Width of the third band of the optical superlattice 2.5 cos 2x − 8 cos 4x

An atom on the infinite line has H = −d²/dx² + V with V = 2.5 cos 2x − 8 cos 4x, of period π, in recoil units. Bound the width of band 3, counting the lowest as 1.

Bounds are rounded outwards (lower ones down, upper ones up). Percentages, and bounds on the width for this V, come from the printed numbers.

V is even, so by Floquet theory gap n lies between the levels aₙ and bₙ that grow out of cos nx and sin nx. Band 3 runs from max(a₂, b₂) to min(a₃, b₃), and bounding all four as below shows that these are b₂ and a₃. Adding the amplitudes gives V ≥ v = −10.5.

b₂ is the lowest level among sin 2x, sin 4x, sin 6x, …, where
V sin 2x = 4 sin 2x + 1.25 sin 4x − 4 sin 6x
V sin 4x = 1.25 sin 2x + 1.25 sin 6x − 4 sin 8x
V sin 6x = −4 sin 2x + 1.25 sin 4x + 1.25 sin 8x − 4 sin 10x
V sin 8x = −4 sin 4x + 1.25 sin 6x + 1.25 sin 10x − 4 sin 12x
Twice the mean of f(H − E)g, for f and g up to sin 8x, is the matrix

  [8 − E, 1.25, −4, 0]
  [1.25, 16 − E, 1.25, −4]
  [−4, 1.25, 36 − E, 1.25]
  [0, −4, 1.25, 64 − E]

At E = 7.201 its pivots in Gaussian elimination (exact in sign) are 0.799, 6.84, 0.537 and −4.71. As one is negative, min–max gives b₂ < 7.201. On the omitted waves H − E ≥ q² + v − E, where q ≥ 10 is the wave number. So the Schur complement is at least the matrix minus Σ uuᵀ/(q² + v − E), with u each wave's column of couplings. For the lower bound take E = 7.195:

omitted | u | denominator
sin 10x | (0, 0, −4, 1.25) | 100 − 10.5 − 7.195 = 82.305
sin 12x | (0, 0, 0, −4) | 144 − 10.5 − 7.195 = 126.305

The entries that change are
(3, 3): 28.805 − 16/82.305 ≈ 28.61060
(3, 4): 1.25 + 5/82.305 ≈ 1.31075
(4, 4): 56.805 − 1.5625/82.305 − 16/126.305 ≈ 56.65934

The pivots become 0.805, 6.86, 0.625 and 3.05. As none is negative, b₂ ≥ 7.195.

a₃ is the second level among cos x, cos 3x, cos 5x, …, where
V cos x = 1.25 cos x − 2.75 cos 3x − 4 cos 5x
V cos 3x = −2.75 cos x + 1.25 cos 5x − 4 cos 7x
V cos 5x = −4 cos x + 1.25 cos 3x + 1.25 cos 7x − 4 cos 9x
V cos 7x = −4 cos 3x + 1.25 cos 5x + 1.25 cos 9x − 4 cos 11x
Up to cos 7x the matrix is

  [2.25 − E, −2.75, −4, 0]
  [−2.75, 9 − E, 1.25, −4]
  [−4, 1.25, 25 − E, 1.25]
  [0, −4, 1.25, 49 − E]

At E = 9.202 its pivots are −6.95, 0.886, 9.04 and −0.0594. As two are negative, a₃ < 9.202. For the lower bound take E = 9.19:

omitted | u | denominator
cos 9x | (0, 0, −4, 1.25) | 81 − 10.5 − 9.19 = 61.31
cos 11x | (0, 0, 0, −4) | 121 − 10.5 − 9.19 = 101.31

The entries that change are
(3, 3): 15.81 − 16/61.31 ≈ 15.54903
(3, 4): 1.25 + 5/61.31 ≈ 1.33155
(4, 4): 39.81 − 1.5625/61.31 − 16/101.31 ≈ 39.62658

The pivots become −6.94, 0.900, 8.92 and 0.0735. As only one is negative, a₃ ≥ 9.19.

So 1.989 ≤ a₃ − b₂ ≤ 2.007. With other numbers of waves in each sector:

waves | b₂ | a₃ | uncertainty/width | time
2 | [6.87, 7.81] | [8.5, 10.0] | 122% | 2 ms
3 | [7.193, 7.213] | [9.05, 9.60] | 29% | 2 ms
4 | [7.1957, 7.2001] | [9.190, 9.202] | 0.82% | 2 ms
5 | [7.196208, 7.196249] | [9.1919, 9.1937] | 0.092% | 2 ms
6 | [7.1962107, 7.1962147] | [9.192126, 9.192142] | 0.0010% | 2 ms

The width therefore lies in [1.9959113, 1.9959313], about 40% of the free value 9 − 4. Against a₃ ≈ 9.192127 (from a more precise calculation), the upper bound from four waves, 9.201414, is 0.009287 too high and the lower one, 9.190739, is 0.001388 too low. Using the smallest denominator throughout would leave it 0.002426 too low. Aronszajn's projection of V − v on the same waves leaves it 0.000969 too low.

A band's Wannier function is centred on x = 0 if its two edges have the same parity, and on π/2 otherwise (Kohn, Zak). Certified with up to 24 waves, and rounded outwards:

band | bottom | top | centre
1 | a₀ ≥ −3.350 | b₁ ≤ −3.302 | π/2
2 | a₁ ≥ 0.769 | a₂ ≤ 1.053 | 0
3 | b₂ ≥ 7.196 | a₃ ≤ 9.193 | π/2
4 | b₃ ≥ 11.009 | b₄ ≤ 15.843 | 0
5 | a₄ ≥ 17.440 | b₅ ≤ 25.289 | π/2

Changing one amplitude:

amplitude of cos 4x | width of band 3
8 | [1.99, 2.00]
0 | [4.51, 4.52]
−4 | [3.15, 3.16]
−8 | [1.99, 2.00]
−16 | [0.921, 0.922]
−24 | [0.374, 0.375]